Temple and Schur bounds for Fe₃ as a sulfide-bridged linear trimer

All 3 sites are Fe²⁺ (s = 2). H = Σ J Sᵢ·Sⱼ over 3 bonds (model values, cm⁻¹):
J = 180 on 1–3
J = 120 on 2–3
J = 100 on 1–2
Bound E(S), the lowest energy of total spin S, and find the ground state's spin.

Bounds are rounded outwards (lower ones down, upper ones up), and the terms of Schur's sum are rounded up. Errors and differences come from the printed numbers.

With S(…) summing spins, H is H₀ = 180 S₁·S₃ + 100 S(1,3)·S₂ plus V = 20 S₂·S₃. If S(1,3) has spin a, H₀ has Kambe's levels ε = 40 a(a+1) + 50 S(S+1) − 1380. Also 20 S₂·S₃ ≥ −20×2×(2 + 1) = −120.

By Weyl, a sector's nth level is at least its nth ε − 120; ρ is this bound for n = 2. Its first Kambe state has ⟨H⟩ = η ≥ E, where each bond of V adds J × projection factors × the dot product of the groups it joins. V's squared elements w to other states follow from 6j symbols, and only nonzero ones are listed. Temple gives E ≥ η − Σw/(ρ − η) if η < ρ. The Schur complement gives E ≥ L if L < ρ and Σ w/(ε − 120 − L) ≤ η − L.

S = 1, 3 multiplets: a = 1 at ε = −1200, 2 at −1040, 3 at −800.
  η = −1200 + 20×(1/2)×(−3) = −1230, and ρ = −1160.
  To a = 2 at −1040: w = 20²×63/20 = 1260
  Temple: E ≥ −1230 − 1260/70 ≥ −1248.00.
  Schur: L = −1244.85 works, as 1260/84.85 ≤ 14.85 ≤ 14.85.

S = 0, 1 multiplet: a = 2 at ε = −1140.
  η = −1140 + 20×(1/2)×(−6) = −1200, which is E.

S = 2, 5 multiplets: a = 0 at ε = −1080, 1 at −1000, 2 at −840, 3 at −600, …
  η = −1080 + 0 = −1080, and ρ = −1120.
  To a = 1 at −1000: w = 20²×12 = 4800
  Temple fails, as η ≥ ρ.
  Schur: L = −1172.12 works, as 4800/52.12 ≤ 92.096 ≤ 92.12.

Diagonalization certifies −1238.584 ≤ E(1) ≤ −1238.583. Errors from that upper end, relative to η − E ≈ −1230 + 1238.583 = 8.583, with Schur and Ritz keeping the lowest Kambe states exactly:
  Weyl: ≥ −1320 (949%)
  Temple: ≥ −1248.00 (110%)
  1 state: ≥ −1244.85 (73%), ≤ −1230 (100%)
  2 states: ≥ −1238.596 (0.15%), ≤ −1238.485 (1.1%)
Second-order perturbation theory, −1230 − 1260/160 ≈ −1237.88, is too high by 8.2% of η − E.

For other spins Weyl gives E(3) ≥ −820 from a = 1, E(4) ≥ −260 from a = 2, E(5) ≥ 480 from a = 3, and no less for the rest. So S = 1 is lowest, by between −1200 + 1238.583 = 38.583 and −1200 + 1238.584 = 38.584 cm⁻¹.